Cutting an acyclic C₁₄H₁₆ anion into fragments: lower bounds in the Hubbard model

The neutral parent is C₁₄H₁₆, with the SMILES [CH2]C(=C)C(=C)C=C([CH2])C=CC(=C)C=C. Its 14 carbons, numbered in that order, have one π orbital each, and the 13 bonds are 1–2–3, 4–5, 6–7–8, 9–10–11–12, 13–14, 2–4, 4–6, 7–9 and 11–13. The Hamiltonian is H = −t Σ hᵢⱼ + U Σ nᵢ↑nᵢ↓, where hᵢⱼ = Σσ (c†ᵢσ cⱼσ + h.c.) hops along a bond. Here t = 1 and U = 6, so energies are in units of t.

We bound E₀, the lowest energy of this finite lattice model with 15 π electrons, using interacting pieces of at most six atoms.

Bounds are rounded outwards (lower ones down, upper ones up). Gaps and percentages come from the printed numbers.

From above, the best determinant found gives 0.873 and a matrix-product state of bond dimension 200 gives E₀ ≤ −0.783, with a hopping energy of −10.6. For a lower bound, put xᵢ = nᵢ − 1 and qᵢ = xᵢ²/2. Since Σxᵢ = 1, the on-site terms equal 6Σqᵢ + 3, and any multiple μ(Σxᵢ − 1) can be subtracted. If H is cut into pieces, E₀ is at least the sum of their lowest eigenvalues, each taken over all electron numbers N and spins S (Anderson's bound).

Start with the stars (an atom and its neighbours). A piece that lies inside a larger one is dropped. Each term is shared equally among those of the eight pieces that contain it. Here μ = 1.8, which leaves a constant of 4.8. Like pieces share a row.

piece | how many | N, S | energy ≥
−(h₁₂ + h₂₃) − 0.5h₂₄ + 6(q₁ + q₃) + 3q₂ + 2q₄ − 1.8(x₁ + x₃) − 0.9x₂ − 0.6x₄ | 1 | 4, 1 | −1.280
−0.5(h₂₄ + h₄₆) − h₄₅ + 3q₂ + 2(q₄ + q₆) + 6q₅ − 0.9x₂ − 0.6(x₄ + x₆) − 1.8x₅ | 2 | 4, 1 | −1.125
−0.5(h₄₆ + h₆₇) + 2(q₄ + q₆ + q₇) − 0.6(x₄ + x₆ + x₇) | 3 | 3, 1/2 | −0.619
−0.5(h₆₇ + h₇₉) − h₇₈ + 2(q₆ + q₇ + q₉) + 6q₈ − 0.6(x₆ + x₇ + x₉) − 1.8x₈ | 1 | 4, 1 | −1.153
−0.5h₁₁,₁₃ − h₁₃,₁₄ + 2q₁₁ + 3q₁₃ + 6q₁₄ − 0.6x₁₁ − 0.9x₁₃ − 1.8x₁₄ | 1 | 3, 1/2 | −0.900

So E₀ ≥ 4.8 − 1.280 − 2×1.125 − 3×0.619 − 1.153 − 0.900 = −2.640. The pieces' ground states disagree: ⟨h₆₇⟩ is 0.66 in {6, 7, 8, 9} but 1.05 in {4, 6, 7} (the symmetry-averaged trial state has 0.86), and ⟨q₄⟩ is 0.026 in {1, 2, 3, 4} but 0.114 in {2, 4, 5, 6} (the trial state has 0.137). Moving a little of a term to the piece where it contributes the higher energy raises the sum.

The next table tunes the shares, then adds a free-electron piece that spans the whole graph (its minimum is −Σ|one-electron levels|), and then lets overlapping pieces trade terms Sᵢ·Sⱼ, xᵢxⱼ and longer hops that cancel in the sum. Each entry has its own tuned μ.

pieces | how many | atoms in each | equal | tuned | free piece | trades | gap/hopping energy | seconds
bonds | 13 | 2 | −7.607 | −7.489 | −5.754 | −5.754 | 47% | 2.6
stars | 8 | 3–4 | −2.594 | −1.751 | −1.751 | −1.745 | 9.1% | 4.6
connected triples | 16 | 3 | −3.671 | −2.941 | −2.941 | −2.917 | 20% | 6.3
connected sets of four | 19 | 4 | −3.155 | −1.640 | −1.640 | −1.527 | 7.0% | 20
bonds with all their neighbours | 7 | 4–6 | −2.099 | −1.194 | −1.194 | −1.139 | 3.4% | 18

For the bonds with all their neighbours, the three steps remove 69%, 0% and 4% of the equal shares' gap.

Here is a whole certificate on the bonds with all their neighbours, with the shares from the column “tuned” rounded. Here μ = 1.81, which leaves a constant of 4.81. One piece is left with no terms. A piece's slack is its mean in the trial state less its bound.

piece | copies | N, S | energy ≥ | slack
−(h₁₂ + h₂₃) − 0.98h₂₄ − 0.94h₄₅ − 0.86h₄₆ + 6(q₁ + q₃) + 5.97q₂ + 5.5q₄ + 5.65q₅ + 2.62q₆ − 1.81(x₁ + x₂ + x₃) − 1.66x₄ − 1.7x₅ − 0.83x₆ | 1 | 7, 1/2 | −2.085 | 0.068
−0.02h₂₄ − 0.06h₄₅ − 0.07h₄₆ − 0.03h₆₇ + 0.03q₂ + 0.34q₄ + 0.35q₅ + 0.33q₆ + 0.07q₇ − 0.1(x₄ + x₆) − 0.11x₅ − 0.03x₇ | 1 | 6, 1 | −0.088 | 0.013
−0.07(h₄₆ + h₇₉) − 0.15h₆₇ − 0.11h₇₈ + 0.16q₄ + 0.69q₆ + 0.7q₇ + 0.66q₈ + 0.15q₉ − 0.05x₄ − 0.21(x₆ + x₈) − 0.22x₇ − 0.03x₉ | 1 | 5, 1/2 | −0.195 | 0.028
−0.82h₆₇ − 0.89h₇₈ − 0.93h₇₉ − 0.51h₉,₁₀ + 2.36q₆ + 5.23q₇ + 5.34q₈ + 4.35q₉ + 1.43q₁₀ − 0.67x₆ − 1.56x₇ − 1.6x₈ − 1.21x₉ − 0.59x₁₀ | 1 | 5, 1/2 | −1.502 | 0.140
−0.49h₉,₁₀ − 0.63h₁₀,₁₁ − 0.45h₁₁,₁₂ − 0.21h₁₁,₁₃ + 1.5q₉ + 3.53q₁₀ + 2.67q₁₁ + 2.64q₁₂ + 0.52q₁₃ − 0.57x₉ − 0.96x₁₀ − 0.8x₁₁ − 0.79x₁₂ − 0.09x₁₃ | 1 | 6, 0 | −0.871 | 0.103
−0.37h₁₀,₁₁ − 0.55h₁₁,₁₂ − 0.79h₁₁,₁₃ − h₁₃,₁₄ + 1.04q₁₀ + 3.33q₁₁ + 3.36q₁₂ + 5.48q₁₃ + 6q₁₄ − 0.26x₁₀ − 1.01x₁₁ − 1.02x₁₂ − 1.72x₁₃ − 1.81x₁₄ | 1 | 5, 1/2 | −1.273 | 0.069

So E₀ ≥ 4.81 − 2.085 − 0.088 − 0.195 − 1.502 − 0.871 − 1.273 = −1.204. The slacks add up to 0.421, which is this certificate's gap, and 33% of that lies in the piece on {6, 7, 8, 9, 10}. The best entry in the table of all the cuts gives −1.139 ≤ E₀ ≤ −0.783.